Ising model on the double hcp lattice, with J₁, J₁′, J₁″, J₂ and J₄′

The infinite double hcp lattice has sites (0,0,0), (0,0,2) of type A and (0,1,−1), (1,0,1) of type B, repeated with periods (1,1,0), (−1,2,0) and (0,0,4), with metric R² = x² + xy + y² + 2z². Each site has a spin σ = ±1, and H = Σ J σᵢσⱼ, counting each pair once, with couplings labelled by symmetry class.

class | R² | example | pairs per site
1 | 3 | (0,0,0) to (1,0,1), A–B | 3
1′ | 3 | (0,0,0) to (1,1,0), A–A | 3/2
1″ | 3 | (1,0,1) to (0,2,1), B–B | 3/2
2 | 6 | (0,0,0) to (0,2,1), A–B | 3
4′ | 9 | (0,0,0) to (3,0,0), A–A | 3/2

Bound the ground-state energy per site, E₀, for (J₁, J₁′, J₁″, J₂, J₄′) = (−5, −3, 1, 2, 2), (4, 3, −3, −2, −1), (10, −1, 10, 4, 6) and (4, 1, 4, 1, 3).

With spatial averages C = ⟨σᵢσⱼ⟩, the energy per site is E = 3J₁C₁ + (3/2)J₁′C₁′ + (3/2)J₁″C₁″ + 3J₂C₂ + (3/2)J₄′C₄′. An inequality that holds in every state of a small cluster can be averaged over all the cluster's symmetry images. That makes it a linear constraint on these moments in any configuration, periodic or not. Below, a, b, c, … are the values on a cluster's sites, in order, and brackets give the classes of their pairs. Each step adds a constraint that the last optimum violates, and minimizes E again. The steps were picked from a wider search, with the final certificate known.

For (−5, −3, 1, 2, 2), E = −15C₁ − (9/2)C₁′ + (3/2)C₁″ + 6C₂ + 3C₄′. Term by term, E ≥ −30 at the moments (C₁, C₁′, C₁″, C₂, C₄′) = (1, 1, −1, −1, −1).
On the right triangle a (0,0,0), b (1,1,0), c (0,2,1) [bc in class 1; ab in 1′; ac in 2], ⟨(a−b+c)²⟩ = 3 − 2C₁ − 2C₁′ + 2C₂ ≥ 1, as the sum is odd, so L₁ = 1 − C₁ − C₁′ + C₂ ≥ 0. It was −2 at the last optimum; now linear programming gives E ≥ −21 at (1, −1, −1, −1, −1).
On the equilateral triangle a (0,0,0), b (0,−1,1), c (1,0,1) [ab, ac in 1; bc in 1″], (b+c−a)² ≥ 1 gives L₂ = 1 − 2C₁ + C₁″ ≥ 0. It was −2; now E ≥ −18 at (1, −1, 1, −1, −1).
On (0,0,0), (1,0,1), (0,2,1) [ab in 1; bc in 1″; ac in 2], (a−b+c)² ≥ 1 gives L₃ = 1 − C₁ − C₁″ + C₂ ≥ 0. It was −2; now E ≥ −15 at (1, 1, 1, 1, −1).
On (0,0,0), (3,0,0), (0,3,0) [all pairs in class 4′], (a+b+c)² ≥ 1 gives L₄ = 1 + 3C₄′ ≥ 0. It was −2; now E ≥ −13 at (1, 1, 1, 1, −1/3).
On (0,0,0), (3,0,0), (1,0,1) [ac in 1; bc in 2; ab in 4′], (a+b−c)² ≥ 1 gives L₅ = 1 − C₁ − C₂ + C₄′ ≥ 0. It was −4/3; now E ≥ −12 at (2/3, 1/3, 1/3, 0, −1/3).
The certificate is E + 12 = (9/2)L₁ + (15/4)L₂ + (9/4)L₃ + (3/4)L₄ + (3/4)L₅, in which no term is negative. From above, a search of periodic cells suggests σ = −1 only where x − y ≡ 0, 1, 2, 3, 4, 11 mod 12 (16-site cell). Per cell 8 of 48, 8 of 24, 8 of 24, 24 of 48 and 16 of 24 pairs are antiparallel, which matches the optimum, so E₀ = −12.
Relative to the ordering energy (a uniformly random configuration’s energy minus this one’s), 12, the gap went 150%, 75%, 50%, 25%, 8.3%, 0, and dropping one constraint reopens it to 42% (L₁), 58% (L₂), 33% (L₃), 13% (L₄) or 8.3% (L₅). For general couplings the multipliers are −3J₁′/2 on L₁, (3J₁′ + 3J₁″ + 3J₂ − 3J₁)/4 on L₂, (3J₁′ + 3J₂ − 3J₁ − 3J₁″)/4 on L₃, (J₁ + J₁′ + J₁″ + 3J₂ + 2J₄′)/4 on L₄ and (−3J₁ − 3J₁′ − 3J₁″ − 9J₂)/4 on L₅. Varying J₂ alone, the proof holds for 1 ≤ J₂ ≤ 7/3. Below 1 the structure is beaten by σ = +1 everywhere, with moments (1, 1, 1, 1, 1). Above 7/3 it is beaten by σ = −1 only where x + y + z ≡ 0 mod 2 (8-site cell), with moments (1/3, −1/3, −1/3, −1, −1/3).

For (4, 3, −3, −2, −1), E = 12C₁ + (9/2)C₁′ − (9/2)C₁″ − 6C₂ − (3/2)C₄′. With L₁ to L₅, E ≥ −57/2 at (−1, −1, 1, 1, 1).
On the sites of L₃, (a+b−c)² ≥ 1 gives L₆ = 1 + C₁ − C₁″ − C₂ ≥ 0. It was −2; now E ≥ −39/2 at (−1, −1, −1, 1, 1).
On (0,0,0), (1,1,0), (1,0,1) [ac, bc in 1; ab in 1′], (a+b+c)² ≥ 1 gives L₇ = 1 + 2C₁ + C₁′ ≥ 0. It was −2; now E ≥ −12 at (0, −1, 0, 1, 1).
On the sites of L₅, (a−b+c)² ≥ 1 gives L₈ = 1 + C₁ − C₂ − C₄′ ≥ 0. It was −1; now E ≥ −21/2 at (0, −1, 1, 0, 1).
On (2,−1,0), (0,0,0), (1,1,0) [all pairs in class 1′], (a+b+c)² ≥ 1 gives L₉ = 1 + 3C₁′ ≥ 0. It was −2; now E ≥ −19/2 at (−1/3, −1/3, 1, −1/3, 1).
The certificate is E + 19/2 = (9/2)L₆ + 3L₇ + (3/2)L₈ + (1/2)L₉. Take σ = −1 only where x + y ≡ 0 mod 2 (8-site cell). Per cell 16 of 24, 8 of 12, 8 of 12, 0 of 24 and 8 of 12 pairs are antiparallel, and the moments are (−1/3, −1/3, −1/3, 1, −1/3), so E₀ = −19/2.
Relative to the ordering energy, 19/2, the gap went 200%, 105%, 26%, 11%, 0, and dropping one constraint reopens it to 63% (L₆), 42% (L₇), 21% (L₈) or 11% (L₉). The simpler choice of σ = −1 on type A and σ = +1 on type B has moments (−1, 1, 1, −1, 1), so the certificate's nonzero term is L₉ = 4, and it lies (1/2)·4 = 2 above the lower bound.

For (10, −1, 10, 4, 6), E = 30C₁ − (3/2)C₁′ + 15C₁″ + 12C₂ + 9C₄′. With L₁ to L₉, E ≥ −123/2 at (−1, 1, −1, −1, −1/3).
On the sites of L₂, (a+b+c)² ≥ 1 gives L₁₀ = 1 + 2C₁ + C₁″ ≥ 0. It was −2; now E ≥ −63/2 at (−1, 1, 1, −1, −1/3).
On the sites of L₅, (a+b+c)² ≥ 1 gives L₁₁ = 1 + C₁ + C₂ + C₄′ ≥ 0. It was −4/3; now E ≥ −27 at (0, 0, −1, −1, 0).
On (1,0,1), (2,1,1), (0,2,1) [all pairs in class 1″], (a+b+c)² ≥ 1 gives L₁₂ = 1 + 3C₁″ ≥ 0. It was −2; now E ≥ −49/2 at (−1/3, 1/3, −1/3, −1, 1/3).
On the sites of L₃, (a+b+c)² ≥ 1 gives L₁₃ = 1 + C₁ + C₁″ + C₂ ≥ 0. It was −2/3; now E ≥ −47/2 at (−1/3, 1, −1/3, −1/3, −1/3).
On (0,0,0), (3,0,0), (1,1,0) [ac, bc in 1′; ab in 4′], (a+b−c)² ≥ 1 gives L₁₄ = 1 − 2C₁′ + C₄′ ≥ 0. It was −4/3; now E ≥ −45/2 at (−1/3, 1/3, −1/3, −1/3, −1/3).
On a (0,0,0), b (1,1,0), c (1,0,1), d (−1,1,1), e (0,2,1) [ac, ad, bc, be in 1; ab in 1′; cd, ce, de in 1″; ae, bd in 2], ⟨(a+b+c+d+e)²⟩ = 5 + 8C₁ + 2C₁′ + 6C₁″ + 4C₂ ≥ 1, so L₁₅ = 2 + 4C₁ + C₁′ + 3C₁″ + 2C₂ ≥ 0. It was −2/3; now E ≥ −41/2 at (−1/2, 1/3, 0, −1/6, −1/3).
The certificate is E + 41/2 = (1/4)L₄ + 6L₁₀ + 6L₁₁ + (9/4)L₁₄ + 3L₁₅. Take σ = −1 only at (2,0,−1), (5,0,−1), (0,4,−1), (0,0,0), (1,1,0), (0,3,0), (1,4,0), (1,0,1), (4,0,1), (5,1,1), (1,6,1), (0,0,2), (1,1,2), (0,3,2), (1,4,2), (5,0,3), with periods (2,2,0), (1,1,4), (6,−6,0) (32-site cell). Per cell 72 of 96, 16 of 48, 24 of 48, 56 of 96 and 32 of 48 pairs are antiparallel, which matches the optimum, so E₀ = −41/2.
Relative to the ordering energy, 41/2, the gap went 200%, 54%, 32%, 20%, 15%, 9.8%, 0, and dropping one constraint reopens it to 1.6% (L₄), 6.5% (L₁₀), 16% (L₁₁), 15% (L₁₄) or 9.8% (L₁₅). As C₂ = −1/6 − (5/24)L₄ − (3/4)L₁₀ + (1/2)L₁₁ + (1/8)L₁₄ + (1/4)L₁₅, any configuration within ε of E₀ has −1/6 − (5/6)ε ≤ C₂ ≤ −1/6 + (1/12)ε.

For (4, 1, 4, 1, 3), E = 12C₁ + (3/2)C₁′ + 6C₁″ + 3C₂ + (9/2)C₄′. With L₁ to L₁₅, E ≥ −23/3 at (−5/9, 1/9, 1/9, −1/9, −1/3).
The certificate is E + 23/3 = (7/6)L₄ + (1/2)L₇ + 3L₁₀ + L₁₁ + L₁₅. Take σ = −1 only where x + y + 3z ≡ 0, 1, 2 mod 6 (24-site cell). Per cell 56 of 72, 16 of 36, 16 of 36, 40 of 72 and 24 of 36 pairs are antiparallel, which matches the optimum, so E₀ = −23/3.
Relative to the ordering energy, 23/3, dropping one constraint reopens the gap to 30% (L₄), 4.3% (L₇), 17% (L₁₀), 4.3% (L₁₁) or 17% (L₁₅). For general couplings the multipliers are (2J₁′ + 2J₁″ + 3J₄′ − 2J₁ − 4J₂)/6 on L₄, (J₁ + 2J₁′ − J₁″ − J₂)/2 on L₇, (3J₁ − 3J₁′ − 3J₂)/2 on L₁₀, J₁ − J₁′ − J₁″ + 2J₂ on L₁₁ and (J₁′ + J₁″ + J₂ − J₁)/2 on L₁₅. Varying J₁′ alone, the proof holds for 1/2 ≤ J₁′ ≤ 2.

The searches whose results were kept took 0.7 s.